Partition function of an Ising spin glass on a 3×4 torus

Spins σ = ±1 on sites a to l have H = −ΣJσσ′ over 24 bonds.
J = 1: ad, bc, bf, cd, cg, ck, ef, eh, fg, fj, gk, il, jk, kl
J = −1: ab, ae, ai, bj, dh, dl, ei, gh, hl, ij
Bound ln Z at kT = 2.

Bounds are rounded outwards (lower ones down, upper ones up), and the gaps between them come from the printed numbers.

As a trial state, keep only the tree ab, bf, cd, cg, ei, fg, gh, gk, hl, il, jk. Correlations multiply along it, with t = tanh(1/2) = 0.4621, so the other bonds' J⟨σσ⟩ are: ad via bfgc, −t⁵; ae via bfghli, −t⁷; ai via bfghl, t⁶; bc via fg, t³; bj via fgk, −t⁴; ck via g, t²; dh via cg, t³; dl via cgh, −t⁴; ef via ilhg, −t⁵; eh via il, t³; fj via gk, t³; ij via lhgk, −t⁵; kl via gh, t³. Gibbs–Bogoliubov adds (t² + 5t³ − 2t⁴ − 3t⁵ + t⁶ − t⁷)/T to 12 ln 2 + 11 ln cosh(1/2), so ln Z ≥ 9.917. Retuning the tree's correlations gives 10.104, with gk moving most, to 0.80.

If a random tree contains each bond with probability ρ, then H is the mean of tree models with couplings J/ρ, and convexity bounds ln Z from above. With the three trees
ae, ai, bj, cd, dh, fj, gh, gk, ij, il, kl
ab, ad, ae, bc, cg, ck, dl, ei, fg, gh, jk
ai, bf, cg, dl, ef, eh, fg, fj, gk, hl, ij
equally likely, ln Z ≤ 12 ln 2 + 5 ln cosh(3/2) + 6 ln cosh(3/4) ≤ 14.145. Over all 367,500 spanning trees, ρ is the effective resistance: 46/105 on ae, ai, bf, bj, cg, ck, dh, dl, ei, fj, gk, hl; 67/140 on ab, ad, bc, cd, ef, eh, fg, gh, ij, il, jk, kl. That gives 13.874.

Any n sites can hold Σρ ≤ n − 1, and within that limit the best ρ evens out |J|/ρ. The densest part is the whole graph, with Σ|J| = 24 for eleven tree bonds. So ln Z ≤ 12 ln 2 + 11 ln cosh(12/11) ≤ 13.870, whatever the signs.

Splitting Z by the relative signs of some spins merges them into one, which feels the sum of their fields. Each line bounds one branch's ln Z with its own best ρ, after any constant ΣJσσ′/T among the merged spins.
a = c: field 2d − e + g − i + k; 11 ln 2 + 9 ln cosh(10/9) + ln cosh(1) ≤ 12.7461
a = −c: field −2b − e − g − i − k; 11 ln 2 + 9 ln cosh(10/9) + ln cosh(1) ≤ 12.7461
a = c = e: field 2d + f + g + h − 2i + k; −1/2 + 10 ln 2 + 8 ln cosh(19/16) + ln cosh(1) ≤ 11.5316
a = c = −e: field 2d − f + g − h + k; 1/2 + 10 ln 2 + 5 ln cosh(11/10) + 4 ln cosh(1) ≤ 11.7263
a = −c = e: field −2b + f − g + h − 2i − k; −1/2 + 10 ln 2 + 8 ln cosh(19/16) + ln cosh(1) ≤ 11.5316
a = −c = −e: field −2b − f − g − h − k; 1/2 + 10 ln 2 + 5 ln cosh(11/10) + 4 ln cosh(1) ≤ 11.7263
a = c = e = g: field 2d + 2f − 2i + 2k; 9 ln 2 + 6 ln cosh(7/6) + 2 ln cosh(1) ≤ 10.5024
a = c = e = −g: field 2d + 2h − 2i; −1 + 9 ln 2 + 4 ln cosh(5/4) + 4 ln cosh(3/4) ≤ 8.8144
a = c = −e = g: field 2d − 2h + 2k; 1 + 9 ln 2 + 4 ln cosh(5/4) + 4 ln cosh(3/4) ≤ 10.8144
a = c = −e = −g: field 2d − 2f; 9 ln 2 + 2 ln cosh(1) + 6 ln cosh(5/6) ≤ 8.9851
a = −c = e = g: field −2b + 2f − 2i; −1 + 9 ln 2 + 4 ln cosh(5/4) + 4 ln cosh(3/4) ≤ 8.8144
a = −c = e = −g: field −2b + 2h − 2i − 2k; 9 ln 2 + 6 ln cosh(7/6) + 2 ln cosh(1) ≤ 10.5024
a = −c = −e = g: field −2b − 2h; 9 ln 2 + 2 ln cosh(1) + 6 ln cosh(5/6) ≤ 8.9851
a = −c = −e = −g: field −2b − 2f − 2k; 1 + 9 ln 2 + 4 ln cosh(5/4) + 4 ln cosh(3/4) ≤ 10.8144
The table sums Z over these branches and those of further splits, giving each its own retuned tree for the lower bound. The spins are picked greedily for the upper bound, in an untimed search. Gaps are relative to ln Z − 12 ln 2, which by enumeration is 2.634.
spins merged | ln Z ≥ | ln Z ≤ | gap | time
ac | 10.240 | 13.440 | 121% | 0.1 s
ace | 10.576 | 13.020 | 93% | 0.2 s
aceg | 10.682 | 12.215 | 58% | 0.3 s
acegj | 10.750 | 11.942 | 45% | 0.5 s
acegjl | 10.865 | 11.441 | 22% | 0.8 s
acegjlb | 10.909 | 11.196 | 11% | 1 s
acegjlbd | 10.952 | 10.953 | 0.038% | 0.2 s

Of four rings of 3 bonds, aei, bfj and dhl are frustrated; of 15 rings of 4 bonds, abcd, bckj, cdlk, efgh and ijkl are frustrated. Enumeration gives the levels −12 (×72), −8 (×360), −4 (×928), 0 (×1376), … and ln Z = 10.952. Bethe's choice ρ = 1 gives 11.201, which the bounds already show to be too high. At other temperatures, without branching, ln Z is bounded as follows.
T | tree ≥ | exact | reweighted ≤
8 | 8.40 | 8.50 | 8.73
4 | 8.70 | 9.04 | 9.88
1 | 14.94 | 16.37 | 24.84
1/2 | 26.77 | 28.28 | 48.70